The spin population of B in triplet GaB from energy bounds alone

GaB has a bond of 2.25 Å, with z pointing from Ga to B. Ĥ is the Coulomb Hamiltonian of 6 electrons (30 more are frozen) in 8 orbitals: 8σ² 9σ² 10σ¹ 4π¹ of Hartree–Fock (ROHF) in cc-pVTZ, and the 4 virtual combinations closest to the STO-3G space. Its rounded integrals define a finite-basis problem, not the continuum one. Energies are in mEh, with totals counted from E(ROHF) = −1947.832 Eh. The spin-averaged Fock levels are 8σ −559 (52% on B), 9σ −357 (75% on Ga), 10σ −113 (81% on B), 4π −91/87, 5π 167/231 and 11σ 397 (59% on Ga). Percentages are uncertified weights of orbitals on atoms and, below, of vectors in excitations i → a of the ROHF determinant (only the largest are listed).

ψ is the lowest of 384 ³B₂ states (in C₂v), and A is the spin population of B, n↑ − n↓ on that atom for the largest S_z. Operators are projected on these states. Atomic orbitals are the valence STO-3G functions, projected on the active orbitals and Löwdin-orthogonalized. Enclose ⟨A⟩ in ψ from the concavity of the lowest energy of Ĥ + λA, using a sharp floor under the second level and these trial states, found anew at each λ in fixed orbitals: configuration interaction truncated by excitation rank. Bounds are rounded outwards. Widths are taken from the printed bounds; other table entries, intermediate steps and diagnostics use unrounded values.

As exceptions, the worked example's bounds on ⟨A⟩, its δ, each λ* and ratios quoted in the text come from the printed numbers. The Ritz bound U is rounded up, and Temple's L down.

Shell by shell, ROHF gives 0.8113 (10σ) + 0.8145 (4π) ≈ 1.626. A's spectrum lies between A₋ = −2 and A₊ = 4. With ψ as a trial state, the lowest ³B₂ level of Ĥ + λ(A − 1.63) obeys E₀(λ) ≤ E₀(0) + λ(⟨A⟩ − 1.63). So ⟨A⟩ is enclosed by a Ritz bound U ≥ E₀(0) and Temple's L = E − σ²/(β − E) ≤ E₀(±λ), where E and σ are a trial state's mean energy and spread. β is the second level (at λ = 0, 42% 9σ → 10σ) rounded down, and is proved by an untimed Cholesky factorization after lifting the lowest state. λ is in mEh.

CISDT (221 functions) has U = −52.8. At λ = 50, L = −71.39 − 50.792²/(24 + 71.39) ≈ −98.5, so ⟨A⟩ ≥ 1.63 + (−98.5 + 52.8)/50 ≈ 0.7. At λ = −100, L = −58.87 − 40.461²/(81 + 58.87) ≈ −70.6, so ⟨A⟩ ≤ 1.63 + (−52.8 + 70.6)/100 ≈ 1.9.
λ | E | σ | β | L | ⟨A⟩
−200 | −95.1 | 43.9 | −6 | −116.7 | ≤ 2.0
−100 | −58.9 | 40.5 | 81 | −70.6 | ≤ 1.9
−50 | −50.5 | 41.3 | 99 | −62.0 | ≤ 1.9
−20 | −50.3 | 42.8 | 82 | −64.2 | ≤ 2.2
0 | −52.8 | 44.2 | 68 | −69.0 | –
10 | −55.0 | 45.1 | 60 | −72.7 | ≥ −0.4
20 | −57.9 | 46.1 | 51 | −77.5 | ≥ 0.3
50 | −71.4 | 50.8 | 24 | −98.5 | ≥ 0.7
100 | −113.3 | 64.8 | −23 | −159.9 | ≥ 0.5
200 | −256.7 | 91.3 | −225 | −519.7 | ≥ −0.8

Summed over excited states, the uncertified curvature −E₀″(0) is χ = 2×0.572²/123 (42% 9σ → 10σ) + 2×0.260²/364 (24% 9σ 10σ → 4π 5π) + 2×0.234²/372 (25% 10σ → 11σ) + … ≈ 0.00652. If the uncertainty δ = U − L(0) = 16.2 and χ stayed constant, ±λ would give a width of 2δ/λ + χλ, which is least, 0.92, at λ* = √(32.4/0.00652) ≈ 70. Of the actual 1.2, rounding aside, about 55% comes from the errors of L, 40% from curvature and the rest from the error of U.

For each trial space, trying round λ in a range set by λ*, the excitation gap and A's spread, and with the width in units of 0.189, the distance from ROHF's 1.626 to the uncertified true 1.437:
trial | dimension | ms each | δ | λ* | best λ tried | lower | upper | width
ROHF | 1 | <0.1 | 550 | 410 | 50, −100 | A₋ | A₊ | 32
CIS | 11 | 0.4 | 480 | 380 | 50, −100 | A₋ | A₊ | 32
CISD | 81 | 0.8 | 30 | 96 | 50, −100 | −0.2 | 2.0 | 12
CISDT | 221 | 3 | 16 | 70 | 50, −100 | 0.7 | 1.9 | 6.3
CISDTQ | 349 | 10 | 0.67 | 14 | 10, −20 | 1.32 | 1.53 | 1.1
CISDTQ5 | 383 | 11 | 0.046 | 3.8 | ±5 | 1.411 | 1.463 | 0.28

From CISDT to CISDTQ5, δ shrinks 350-fold and the width 23-fold. The ROHF value, 1.6257, is first excluded by CISDTQ, and CISDTQ5 proves that correlation in this space lowers ⟨A⟩ by 0.162 to 0.215. ⟨A⟩ is positive, as CISDT is the first to prove. Of the uncertified shift, −0.189, changes of spin occupation (chiefly 9σ +0.034, 10σ −0.048, 4π −0.039, 5π +0.036 and 11σ +0.010) supply −0.048. The other −0.141 is off-diagonal, A_pq times the spin density matrix, with its largest terms from 4π–5π (2×0.389×(−0.0919) ≈ −0.071), 9σ–10σ (2×0.221×(−0.102) ≈ −0.045) and 9σ–11σ (2×0.154×(−0.0435) ≈ −0.013).

Varying Ga–B, with new orbitals but λ kept near its best value above, CISDTQ5 gives:
Ga–B | ROHF value | β − U | δ | λ | lower | upper
2.00 Å | 1.64 | 122 | 0.029 | ±2 | 1.430 | 1.474
2.25 Å | 1.63 | 122 | 0.046 | ±5 | 1.411 | 1.463
2.60 Å | 1.58 | 111 | 0.099 | ±5 | 1.368 | 1.437
3.00 Å | 1.39 | 87 | 0.21 | ±10 | 1.286 | 1.373
3.60 Å | 1.11 | 75 | 0.054 | ±10 | 1.108 | 1.135